Sum-rule bounds on the polarizability of FPO

FPO lies in the yz plane, with z pointing from P to O and F on the +y side. It has F–P = 1.62 Å, P–O = 1.48 Å and ∠FPO = 109°. Ĥ is the Coulomb Hamiltonian of 8 electrons (24 more are frozen) in 8 orbitals: 11a′² 12a′² 3a″² 13a′² of Hartree–Fock (RHF) in aug-cc-pVDZ, and the 4 virtual combinations spanning their coupled response to an electric field along z. Its rounded integrals define a finite-basis problem, not the continuum one. Energies are in Eh, with totals counted from E(RHF) = −515.089 Eh. The Fock levels are 11a′ −0.680 (56% on O), 12a′ −0.554 (71% on O), 3a″ −0.531 (74% on O), 13a′ −0.476 (49% on P), v₁ 0.057 (75% on P), v₂ 0.180, v₃ 0.362 and v₄ 0.547. Percentages are uncertified weights of orbitals on atoms and, below, of vectors in excitations i → a of the RHF determinant (only the largest are listed).

ψ is the lowest of 924 ¹A′ states (in Cs). An excited state n, at ω above it, has strength s = |⟨n|Z|ψ⟩|², where Z sums the electrons' coordinates. Bound α_zz = 2Σs/ω in atomic units, from the sums m_k = Σsωᵏ, which are expectation values in ψ, and a sharp floor under ω. Bounds are rounded outwards. Widths are taken from the printed bounds; other table entries, intermediate steps and diagnostics use unrounded values.

Z takes ψ into 923 excited ¹A′ states, as 38% 13a′ → v₂, 30% 3a″ → v₁ and 15% 12a′ → v₃. The lowest (78% 3a″ → v₁) has ω ≥ Δ = 0.321. Both ψ and Δ come from an untimed diagonalization, and are then verified. The sums are m₀ = 5.99539, m₁ = 2.97406, m₂ = 1.62948 and m₃ = 1.03081. Putting every ω at Δ gives Unsöld's α_zz ≤ 2m₀/Δ = 11.991/0.321 ≈ 37.4. The mean is a₁ = m₁/m₀ = 0.49606, so by convexity α_zz ≥ 11.991/0.49606 ≈ 24.1. With the variance b₁² = m₂/m₀ − a₁² ≈ 0.02572, the worst case is a 2×2 matrix with elements a₁, b₁ and a* that has one level at Δ. That needs a* = 0.321 + 0.02572/(0.49606 − 0.321) ≈ 0.4679, so α_zz ≤ 11.991/(0.49606 − 0.02572/0.4679) ≈ 27.2. From m₃ the true element is a₂ ≈ 0.9471, and 11.991/(0.49606 − 0.02572/0.9471) ≈ 25.57 is a lower bound again. In general the sums through m_2k fix k Lanczos steps, and α_zz = 2m₀/(a₁ − b₁²/(a₂ − b₂²/…)). As the derivatives of 1/ω alternate in sign, this is too low when cut off after a_k (Gauss), and too high when closed by the a* that puts a pole at Δ (Radau):
k | a_k | b_k | a* | α_zz ≥ | ≤ | width/middle
1 | 0.4961 | 0.1604 | 0.4679 | 24.1 | 27.2 | 12%
2 | 0.9471 | 0.4919 | 0.8259 | 25.57 | 26.26 | 2.7%
3 | 1.518 | 0.5871 | 0.8187 | 25.87 | 26.03 | 0.62%
4 | 1.818 | 0.9000 | 1.131 | 25.929 | 25.977 | 0.18%
5 | 2.277 | 1.142 | 1.460 | 25.945 | 25.963 | 0.069%
6 | 2.722 | 1.293 | 1.647 | 25.9515 | 25.9581 | 0.025%

The 6 steps take 9 ms. At k = 2, Gauss puts the rounded strengths 5.441 at 0.445 and 0.555 at 0.998, and Radau 1.804 at 0.321, 4.084 at 0.550 and 0.107 at 1.398. The uncertified spectrum's main lines are 2.78 at 0.409 (71% 13a′ → v₂), 0.862 at 0.453 (78% 12a′ → v₂) and 1.12 at 0.630 (81% 12a′ → v₃). Radau's pole at Δ gives 43% of its bound, but the real level only 11% of α_zz. The upper side has 44% of the unrounded slack. The oscillator strengths sum to 2m₁ = 5.95, against 8 active electrons.

For comparison, coupled Hartree–Fock with all electrons and all of aug-cc-pVDZ gives α_zz = 27.8 (uncertified). At a frequency ν < 0.321, 2/ω becomes 1/(ω − ν) + 1/(ω + ν). At k = 6, the ν² coefficient of α_zz lies in [140.16, 141.06], and α_zz(ν) in:
ν | k = 1 | k = 2 | k = 6
0.096 | [25.1, 29.1] | [26.7, 27.9] | [27.319, 27.339]
0.19 | [28.3, 37.4] | [31.0, 34.4] | [32.45, 32.61]
0.29 | [36.7, 105.5] | [43.7, 82.0] | [51.1, 57.7]

Changing P–O from 1.48 Å, with new orbitals:
P–O | Δ | m₀ | a₁ | b₁ | α_zz at k = 1 | at k = 6
1.70 Å | 0.224 | 6.759 | 0.4331 | 0.160 | [31.2, 37.7] | [34.688, 34.728]
2.00 Å | 0.178 | 7.844 | 0.4004 | 0.148 | [39.1, 48.9] | [42.616, 42.693]

So α_zz rises at each step from 1.48 Å to 2.00 Å.